Foreseeing from small pieces where a 2-RDM bound needs help: 6 electrons in 6 orbitals of formamidine with its N1–C bond stretched to 1.90 Å

Formamidine (CH₄N₂, SMILES NC=N, with its heavy atoms numbered from the left), with its N1–C bond stretched from 1.36 to 1.90 Å. Bond lengths in Å: C–N3 1.26; C–H6 1.09. We keep 6 electrons in 6 localized RHF/6-31G* orbitals, and freeze the other 18. Filled in the mean field: 1 = σ(C–H6), 2 = σ(N1–C), 3 = πx(C–N3). Empty: 4 = π*(C–N3), 5 = σ*(N1–C), 6 = σ*(C–H6).

H = Σ h_pq E_pq + ½ Σ (pq|rs)(E_pq E_rs − δ_qr E_ps), where E_pq = a_p†a_q + b_p†b_q, and a and b annihilate up and down electrons. Our bounds are for this finite model, defined by these rounded integrals, with h_pq = h_qp, (pq|rs) = (qp|rs) = (rs|pq) and all others zero. Repulsion integrals under 10 were replaced by their mean field. All energies are in millihartree.
h11 = −2883, h22 = −2470, h33 = −2309, h44 = −2141, h55 = −2156, h66 = −1912, h12 = −93, h15 = 46, h16 = −286, h25 = 302, h26 = −35, h34 = −287, h45 = −4, h56 = 45
(11|11) = 715, (11|22) = 350, (11|33) = 368, (11|44) = 431, (11|55) = 412, (11|66) = 648, (22|22) = 596, (22|33) = 301, (22|44) = 349, (22|55) = 546, (22|66) = 341, (33|33) = 518, (33|44) = 501, (33|55) = 366, (33|66) = 358, (44|44) = 530, (44|55) = 420, (44|66) = 414, (55|55) = 570, (55|66) = 401, (66|66) = 644
(12|12) = 16, (13|13) = 16, (14|14) = 35, (15|15) = 26, (16|16) = 155, (24|24) = 13, (25|25) = 162, (26|26) = 17, (34|34) = 149, (35|35) = 10, (36|36) = 10, (45|45) = 21, (46|46) = 22, (56|56) = 24
(11|12) = −17, (11|15) = 16, (11|16) = 25, (11|25) = −103, (11|26) = 40, (11|34) = 107, (22|12) = 33, (22|15) = −31, (22|16) = 66, (22|25) = 51, (22|26) = −21, (22|34) = 73, (22|56) = −21, (33|16) = 70, (33|25) = −83, (33|34) = −50, (33|56) = 32, (44|16) = 94, (44|25) = −97, (44|56) = 24, (55|12) = 26, (55|15) = −21, (55|16) = 96, (55|25) = −11, (55|26) = −17, (55|34) = 77, (66|12) = −19, (66|15) = 15, (66|16) = −10, (66|25) = −99, (66|26) = 38, (66|34) = 95
(12|15) = −18, (12|16) = 24, (12|56) = −11, (13|14) = 23, (13|36) = 11, (13|46) = 16, (14|24) = 11, (14|36) = 16, (14|45) = −11, (14|46) = 25, (15|16) = −10, (15|56) = 18, (16|25) = −39, (16|26) = −17, (16|34) = 37, (16|56) = 10, (23|45) = −10, (24|45) = −14, (25|26) = −17, (25|34) = −31, (25|56) = −21, (26|56) = −11, (35|45) = 11, (36|46) = 14

We want to raise a lower bound on the energy E of the lowest singlet. In a large molecule, trying every condition would be too slow. Can small pieces of it, as in the method of increments, tell us which to add? The variational 2-RDM (two-electron reduced density matrix) lower bound, or bootstrap, is a semidefinite program. Its unknowns are the one- and two-body moments (expectation values), and it minimizes ⟨H⟩ under conditions that the true state meets. The moments that it finds, the minimizer, need not be those of any state. They can be taken real, and averaged over spin rotations. We start with the sum rules ⟨N⟩ = 6, ⟨E_pq N⟩ = 6⟨E_pq⟩ and ⟨S²⟩ = 0, and with ⟨O†O⟩ ≥ 0 for every O that removes two electrons (the P condition), adds two (Q) or moves one (G). At each step we try several further conditions, and keep the cheapest that gains at least two thirds as much as the best.

For orbital 1, say, α1 = a1†a1, β1 = b1†b1, α1′ = 1 − α1, n1 = E11, m1 = 2 − n1, S1 is its spin, and z1, s1 and d1 project on zero, single and double occupation. A configuration lists the number of electrons in each orbital. The upper bound comes from a truncated configuration-interaction (CI) trial state, here multireference CISD (up to two electrons moved from 222000 or 220200), at −9559.035. Its main configurations, with their weights rounded down, are 222000 92.9%, 220200 3.5%, 202020 2.0%, 022002 0.65%, 121101 0.17%, 211110 0.12%. We build several such states with the help of full CI, which is affordable here, and pick one with a small error. Full CI also guides the search, by showing how much is left to gain. Numbers are computed in floating point unless they are called proved. Proved bounds are rounded outwards. Unproved energies and gains can be off by 1 in their last digit, as we round them so that they add up. Working uses the printed numbers, an expectation value given without working uses the unrounded moments, and a 0 may be a small number rounded.

We group each empty orbital with the filled one with which it has the largest exchange integral (pq|pq), which gives {1,6}, {2,5} and {3,4}. A piece is a few of these groups, with the other orbitals frozen at their mean-field occupations. P, Q and G are exact for two electrons or two holes, so the error starts with pairs of groups. We compare them with the lowest singlet of each such piece that has two to four empty orbitals.
piece | filled orbitals | largest integral that excites both | gap
{1,2,5,6} | σ(C–H6) and σ(N1–C) | (16|25) = −39 | 0.546
{1,3,4,6} | σ(C–H6) and πx(C–N3) | (16|34) = 37 | 1.973
{2,3,4,5} | σ(N1–C) and πx(C–N3) | (25|34) = −31 | 1.004
If these errors simply added, the whole bound's would be 3.523.

Step 1. P, Q and G give −9565.228, which leaves a gap of 6.193. We show a few of the moments, rounded, in units of 10⁻⁴. We mostly pick ones that differ a lot from the trial state's, or that a test below depends on.
moment | meaning | trial state | minimizer
z1 | σ(C–H6) empty | 75 | 109
m1m2 | holes in σ(C–H6) times holes in σ(N1–C) | 15 | 138
m2n4 | holes in σ(N1–C) times electrons in π*(C–N3) | 52 | 193
n4n5 | electrons in π*(C–N3) times electrons in σ*(N1–C) | 48 | 200
E52² | a pair from σ(N1–C) to σ*(N1–C) | −2855 | −2974
E61² | a pair from σ(C–H6) to σ*(C–H6) | −1625 | −1851
E31E64 | electrons from σ(C–H6) to πx(C–N3) and from π*(C–N3) to σ*(C–H6) | −235 | −345
Against the trial state, the minimizer changes the terms of H that move no electrons by +9.32. Among the others, it saves most on moving a pair from σ(C–H6) to σ*(C–H6) (−3.49), then a pair from σ(N1–C) to σ*(N1–C) (−1.93), then a pair from πx(C–N3) to π*(C–N3) (−1.49).
With K = n4 + n5 + n6 electrons excited, ⟨K(K − 1)⟩/⟨K⟩ would be 1 for double excitations alone. It is 1.06 in the trial state and 1.47 in the minimizer, whose excitations come in larger bunches.

To find the numbered tests, we scan thousands of simple inequalities at the minimizer, and pick a few that it breaks, favouring short ones with a large estimated gain.

Erdahl's T2 condition is ⟨O†O + OO†⟩ ≥ 0 for any sum O of products of a creator followed by two annihilators. The three-body terms cancel.
(1) This tests the amplitude for moving two electrons from σ(C–H6) and π*(C–N3) to πx(C–N3) and σ*(C–H6) with the T2 operators u = b1†a1a6, v = b2†a3a4 and w = b3†a1a4, writing (u,v) for ⟨u†v + vu†⟩.
(u,u) = ⟨α1β1′α6 + α1′β1α6′⟩ = ⟨α1′ − α1′β1′ − α1′α6 + β1′α6⟩ = 117 − 109 − 110 + 103 = 1
(v,v) = ⟨β2′α3α4 + β2α3′α4′⟩ = ⟨α3′ − β2′α3′ + β2′α4 − α3′α4⟩ = 417 − 42 + 48 − 414 = 9
(w,w) = ⟨α1β3′α4 + α1′β3α4′⟩ = ⟨α1′ − α1′β3′ − α1′α4 + β3′α4⟩ = 117 − 36 − 43 + 407 = 445
(u,v) = 0
(u,w) = ⟨−a6†b3†b1a4⟩ = 86
(v,w) = ⟨−a3†b3†b2a1⟩ = −60
For O = 4u − 2v − w, (O,O) = 16(1) + 4(9) + 445 − 16(0) − 8(86) + 4(−60) = −431, which is impossible. The trial state gives 149.

T1 is like T2, but for products of three annihilators. Braces limit O to some orbitals. Doublet or quartet limits O to that spin. We can ask that a few orbitals have a positive reduced density matrix, with only the electron numbers and spins that the other orbitals can complete. Its higher moments are new unknowns, shared with any other condition on those orbitals.
A condition's cost is its number of Lagrange multipliers: one for an equation or inequality, and r(r + 1)/2 for each spin block with r rows, which makes 2034 for P, Q and G. Its gain is the rise in the bound when we add it and solve again. Its gain in its piece is defined in the same way, for the piece made of its own orbitals, with the conditions kept so far that lie there.
condition | cost | gain in its piece | gain
T1 on {1,2,5,6} | 220 | 0.517 | 1.372
T1 on {1,3,4,6} | 220 | 1.932 | 1.340
T1 on {2,3,4,5} | 220 | 0.879 | 0.642
quartet T2 on {2,3,4,5} | 300 | 0.879 | 0.740
density matrix of {1,2,5,6} | 860 | 0.546 | 2.069
density matrix of {1,3,4,6} | 860 | 1.973 | 1.937
We keep the density matrix of {1,2,5,6}, and the gap falls to 4.124.

Step 2.
moment | meaning | trial state | minimizer
d4 | π*(C–N3) doubly occupied | 371 | 397
m1m3 | holes in σ(C–H6) times holes in πx(C–N3) | 32 | 136
m1n4 | holes in σ(C–H6) times electrons in π*(C–N3) | 45 | 140
m3n4 | holes in πx(C–N3) times electrons in π*(C–N3) | 1504 | 1598
E61² | a pair from σ(C–H6) to σ*(C–H6) | −1625 | −1806
⟨K(K − 1)⟩/⟨K⟩ is 1.31, against 1.06 in the trial state.

The negative eigenvalues of the whole T1 matrix, over spin orbitals, add up to −775 in those units, with most weight on products of the orbitals 146 (12%), 235 (10%), 134 (9%) and 345 (8%). Those of T2 add up to −3642, led by 4†34 (5%), 4†25 (4%), 3†16 (4%) and 3†34 (4%).

(2) This tests the amplitude for moving two electrons from σ(C–H6) and π*(C–N3) to πx(C–N3) and σ*(C–H6) with the T2 operators u = a1†a3a4, v = b3†b1a4 and w = b6†a4b4.
(u,u) = ⟨α1′α3α4 + α1α3′α4′⟩ = ⟨α3′ − α1′α3′ + α1′α4 − α3′α4⟩ = 405 − 30 + 31 − 405 = 1
(v,v) = ⟨β1β3′α4 + β1′β3α4′⟩ = ⟨β1′ − β1′β3′ − β1′α4 + β3′α4⟩ = 108 − 30 − 39 + 395 = 434
(w,w) = ⟨α4β4β6′ + α4′β4′β6⟩ = ⟨β6 + α4β4 − α4β6 − β4β6⟩ = 112 + 397 − 30 − 24 = 455
(u,v) = ⟨a3†b3†b1a1⟩ = 40
(u,w) = ⟨−a3†b6†b4a1⟩ = 77
(v,w) = ⟨−b1†b6†b4b3⟩ = 1
For O = 9u − v − w, (O,O) = 81(1) + 434 + 455 − 18(40) − 18(77) + 2(1) = −1134, which is impossible. The trial state gives 283.

(3) W = S3·S4 − S1·S4 vanishes unless π*(C–N3) has an unpaired electron. If only orbital 3 has one too, W ≥ −¾, and if only 1 has, W ≥ −¼. If both have, W is 0 in the quartet and ±½√3 in the doublets. So, rounding down, W ≥ −⅞ s4.
⟨⅞ s4 + S3·S4 − S1·S4⟩ = ⅞(20) + (−15) − 11 = −8.5, which is impossible. The trial state gives 15.6.

T2′ extends T2 by letting each of its two squares add its own single annihilators, on any of the same orbitals, to O.
condition | cost | gain in its piece | gain
quartet T2 on {1,2,5,6} | 300 | 0.000 | 0.000
quartet T2 on {1,3,4,6} | 300 | 1.932 | 1.260
quartet T2 on {2,3,4,5} | 300 | 0.879 | 0.288
density matrix of {1,3,4,6} | 860 | 1.973 | 1.804
T2′ on {1,2,5,6} | 2928 | 0.000 | 0.000
T2′ on {2,3,4,5} | 2928 | 0.981 | 0.402
We keep quartet T2 on {1,3,4,6}, and the gap falls to 2.864.

Step 3.
moment | meaning | trial state | minimizer
d4 | π*(C–N3) doubly occupied | 371 | 388
m3n5 | holes in πx(C–N3) times electrons in σ*(N1–C) | 49 | 163
n4n5 | electrons in π*(C–N3) times electrons in σ*(N1–C) | 48 | 168
E52² | a pair from σ(N1–C) to σ*(N1–C) | −2855 | −2981
E32E54 | electrons from σ(N1–C) to πx(C–N3) and from π*(C–N3) to σ*(N1–C) | 179 | 411
⟨K(K − 1)⟩/⟨K⟩ is 1.31, against 1.06 in the trial state.

(4) This tests the amplitude for moving two electrons from σ(N1–C) and π*(C–N3) to πx(C–N3) and σ*(N1–C) with the T2 operators u = b4†a3a4, v = b5†a2a4 and w = b6†a1a4.
(u,u) = ⟨α3α4β4′ + α3′α4′β4⟩ = ⟨α4 − α3′α4 + α3′β4 − α4β4⟩ = 406 − 397 + 389 − 388 = 10
(v,v) = ⟨α2α4β5′ + α2′α4′β5⟩ = ⟨α4 − α2′α4 + α2′β5 − α4β5⟩ = 406 − 42 + 244 − 43 = 565
(w,w) = ⟨α1α4β6′ + α1′α4′β6⟩ = ⟨α4 − α1′α4 + α1′β6 − α4β6⟩ = 406 − 26 + 84 − 28 = 436
(u,v) = ⟨−a3†b5†b4a2⟩ = −86
(u,w) = ⟨−a3†b6†b4a1⟩ = 57
(v,w) = ⟨−a2†b6†b5a1⟩ = 7
For O = 9u + v − w, (O,O) = 81(10) + 565 + 436 + 18(−86) − 18(57) − 2(7) = −777, which is impossible. The trial state gives 410.

condition | cost | gain in its piece | gain
T1 on {1,2,5,6} | 220 | 0.000 | 0.000
quartet T2 on {2,3,4,5} | 300 | 0.879 | 0.225
density matrix of {1,3,4,6} | 860 | 0.041 | 0.544
T2′ on {1,2,5,6} | 2928 | 0.000 | 0.000
T2′ on {1,3,4,6} | 2928 | 0.041 | 0.222
T2′ on {2,3,4,5} | 2928 | 0.981 | 0.355
We keep the density matrix of {1,3,4,6}, and the gap falls to 2.320.

Step 4.
moment | meaning | trial state | minimizer
z2 | σ(N1–C) empty | 222 | 248
m3n5 | holes in πx(C–N3) times electrons in σ*(N1–C) | 49 | 152
n4n5 | electrons in π*(C–N3) times electrons in σ*(N1–C) | 48 | 154
E52² | a pair from σ(N1–C) to σ*(N1–C) | −2855 | −2979
E32E54 | electrons from σ(N1–C) to πx(C–N3) and from π*(C–N3) to σ*(N1–C) | 179 | 389
Against the trial state, the minimizer changes the terms of H that move no electrons by +5.55. Among the others, it saves most on moving a pair from σ(N1–C) to σ*(N1–C) (−2.02), then a pair from σ(C–H6) to σ*(C–H6) (−1.36), then two electrons from σ(N1–C) and πx(C–N3) to π*(C–N3) and σ*(N1–C) (−1.19).
⟨K(K − 1)⟩/⟨K⟩ is 1.24, against 1.06 in the trial state.

The negative eigenvalues of T1 add up to −560, led by 245 (15%), 235 (13%), 345 (10%) and 234 (10%). Those of T2 add up to −2689, led by 3†25 (6%), 4†25 (6%), 4†34 (5%) and 2†34 (4%).

(5) This tests the amplitude for moving two electrons from σ(N1–C) and π*(C–N3) to πx(C–N3) and σ*(N1–C) with the T2 operators u = b2†a2b3, v = b5†a2b4 and w = a5†a2a4.
(u,u) = ⟨α2β2′β3 + α2′β2β3′⟩ = ⟨β2′ − α2′β2′ + α2′β3′ − β2′β3′⟩ = 263 − 248 + 37 − 38 = 14
(v,v) = ⟨α2β4β5′ + α2′β4′β5⟩ = ⟨β4 − α2′β4 + α2′β5 − β4β5⟩ = 404 − 38 + 243 − 39 = 570
(w,w) = ⟨α2α4α5′ + α2′α4′α5⟩ = ⟨α4 − α2′α4 + α2′α5 − α4α5⟩ = 404 − 39 + 254 − 39 = 580
(u,v) = ⟨b3†b5†b4b2⟩ = 118
(u,w) = ⟨a5†b3†b2a4⟩ = 76
(v,w) = ⟨a4†b5†b4a5⟩ = −1
For O = 10u − 2v − w, (O,O) = 100(14) + 4(570) + 580 − 40(118) − 20(76) + 4(−1) = −1984, which is impossible. The trial state gives 1466.

condition | cost | gain in its piece | gain
T1 on {2,3,4,5} | 220 | 0.879 | 0.278
quartet T2 on {1,2,5,6} | 300 | 0.000 | 0.000
T2′ on {2,3,4,5} | 2928 | 0.981 | 0.355
We keep T1 on {2,3,4,5}, and the gap falls to 2.042.

In one more step we solve with 5 conditions, but the one that we would keep narrows the gap by only 4%. We stop without it.

At two of the four steps, a condition with the largest gain in its piece also gained most in the whole. These four additions cost 2240. Leaving out each addition in turn would lose 1.742, 0.000, 0.525 and 0.278. So quartet T2 on {1,3,4,6} could now be dropped. For comparison, P, Q and G would leave 1.830 with all of T1 at a cost of 2695, or 1.035 with all of T2′ at a cost of 30201.

For the conditions that we kept, the Lagrange multipliers write H as a constant plus terms with nonnegative expectation values (a sum-of-squares certificate, too long to print). Rounding them and the trial state, checking in exact arithmetic and rounding the result outwards proves −9561.078 ≤ E ≤ −9559.035.
Evaluating the certificate in the trial state shows where the remaining gap is, rounded so as to add up: 0.138 in P, 0.185 in Q, 1.050 in G, 0.226 in the density matrix of {1,2,5,6}, 0.211 in the density matrix of {1,3,4,6} and 0.232 in T1 on {2,3,4,5}. The other condition has under 0.001. Full CI gives −9559.973, so 0.938 of the gap is the trial state's own error.